A two-dimensional donor in a disc with a magnetic field: local-energy bounds

In effective atomic units, H = ½(−i∇ + A)² − 2/r acts in the 2D continuum region r < 3, with ψ = 0 at r = 3. The vector potential A_φ = ½r describes a uniform field B = 1. States go as e^(imφ). Bound E, the lowest level with m = −3, from both sides. Levels are counted within that sector.

Bounds, including intermediate ones, are rounded outwards (lower ones down, upper ones up). Gaps and shortfalls come from the printed numbers.

Here ½(m/r + A_φ)² = 4.5/r² − 1.5 + 0.125r². The terms −1.5 + 0.125r² are at least −1.5. Removing the wall at r = 3 lowers every level, to the Coulomb level n = 3 + 1/2 = 7/2, so E ≥ −2²/(2·3.5²) − 1.5 ≥ −1.664. A share 0.27 of the kinetic energy holds −2/r above its level n = 7/2, −(8/49)/0.27. The other 0.73 sees the empty cavity, whose lowest level exceeds 2.261, so E ≥ 0.73·2.261 − (8/49)/0.27 − 1.5 ≥ −0.4542. The tangent 2/r ≤ (63/32)/r² + 32/63 turns the empty cavity's Bessel order 3 into 9/4. That function's first positive zero exceeds 5.451, so E ≥ 5.451²/18 − 32/63 − 1.5 ≥ −0.3572.

Put r = 3x and write the radial function as r³ f(x). On 0 < x < 1,
  Hf = [−4x f″ − 28f′ − (48 + 108x − 81x³)f]/(72x).
The boundary condition is f(1) = 0. If f > 0 inside, E lies between the extremes of the local energy e = Hf/f (Barta). For e to stay finite, f needs f′(0) = −(12/7)f(0) (the cusp) and f″(1) = −7f′(1).

For f = a₀ + a₁x + a₂x² + a₃x³ that means 12a₀ + 7a₁ = 0, a₀ + a₁ + a₂ + a₃ = 0 and 7a₁ + 16a₂ + 27a₃ = 0, so f = 77 − 132x + 51x² + 4x³ = (1 − x)(77 − 55x − 4x²). Then e = (−1748 + 2044x + 2223x² − 1485x³ − 108x⁴)/(1848 − 1320x − 96x²), which is least at x = 0 and greatest at x = 1, so −437/462 ≤ E ≤ 463/216.

Degree 4 allows:
  f = (1 − x)(14 − 10x − 9x² + 7x³) = 14 − 24x + x² + 16x³ − 7x⁴,
  f′ = −24 + 2x + 48x² − 28x³,
  f″ = 2 + 96x − 84x²,
  72x·Hf = −424x + 816x² + 1378x³ − 3336x⁴ + 837x⁵ + 1296x⁶ − 567x⁷,
  e = (−424 + 392x + 1770x² − 1566x³ − 729x⁴ + 567x⁵)/(1008 − 720x − 648x² + 504x³).
Expand both polynomials in x^j(1 − x)^(5 − j):
j | numerator | denominator | ratio
0 | −424 | 1008 | −0.42
1 | −1728 | 4320 | −0.40
2 | −902 | 6552 | −0.14
3 | 1856 | 4320 | 0.43
4 | 897 | 1224 | 0.73
5 | 10 | 144 | 0.07
The denominators are positive, so f has no other zero and e is a weighted mean of the ratios. Rows 0 and 4, rounded outwards, prove −0.43 ≤ E ≤ 0.74. Subdivision sharpens that to −0.43 ≤ E ≤ 0.42, with e least at x = 0.

Degree 5 does better:
  f = (1 − x)(35 − 25x − 47x² + 59x³ − 18x⁴) = 35 − 60x − 22x² + 106x³ − 77x⁴ + 18x⁵,
  f′ = −60 − 44x + 318x² − 308x³ + 90x⁴,
  f″ = −44 + 636x − 924x² + 360x³,
  72x·Hf = 508x − 3912x² + 12443x³ − 16572x⁴ + 5670x⁵ + 6642x⁶ − 6237x⁷ + 1458x⁸,
  e = (508 − 3404x + 9039x² − 7533x³ − 1863x⁴ + 4779x⁵ − 1458x⁶)/(2520 − 1800x − 3384x² + 4248x³ − 1296x⁴).
Expand both polynomials in x^j(1 − x)^(6 − j):
j | numerator | denominator | ratio
0 | 508 | 2520 | 0.202
1 | −356 | 13320 | −0.027
2 | −361 | 25416 | −0.014
3 | 4743 | 23112 | 0.205
4 | 3352 | 10944 | 0.306
5 | 638 | 2736 | 0.233
6 | 68 | 288 | 0.236
Rows 1 and 4, rounded outwards, prove −0.027 ≤ E ≤ 0.307. Subdivision sharpens that to 0.051 ≤ E ≤ 0.246, with e least near x = 0.28.

The next level in the sector is Δ ≈ 2.74 higher. Polynomials fitted to flatten e about a numerical solution's energy, checked exactly, give:
degree | lower | upper | gap/Δ | seconds
5 | 0.09 | 0.27 | 0.066 | 0.008
7 | 0.1648 | 0.1722 | 0.0027 | 0.01
9 | 0.16835 | 0.16889 | 2.0e-4 | 0.01
11 | 0.168609 | 0.168632 | 8.4e-6 | 0.02
14 | 0.168620620 | 0.168620643 | 8.4e-9 | 0.02

At E ≈ 0.1686 the eigenfunction's series begins 1 − 1.71x − 0.591x² + 2.17x³ + 0.299x⁴ − 1.88x⁵, and f/35 begins 1 − 1.71x − 0.629x² + 3.03x³ − 2.2x⁴ + 0.514x⁵. The printed f of degree 5 has ⟨r⟩ ≈ 1.892, against 1.875 for the eigenfunction (both uncertified). Its bounds are 0.071 Δ apart, while its mean energy is only 4.2e-4 Δ above E (from unrounded values). The comparison bounds fall short of the best upper bound by 0.67 Δ (free atom), 0.23 Δ (shared kinetic energy) and 0.19 Δ (inverse-square tangent).

The sector's lowest level of H + g/r is concave in g, with slope ⟨1/r⟩. Local-energy bounds put it above 0.22519 at g = 0.1, above 0.11187 at g = −0.1 and below 0.16863 at g = 0. The two chords give 0.5656 ≤ ⟨1/r⟩ ≤ 0.5676.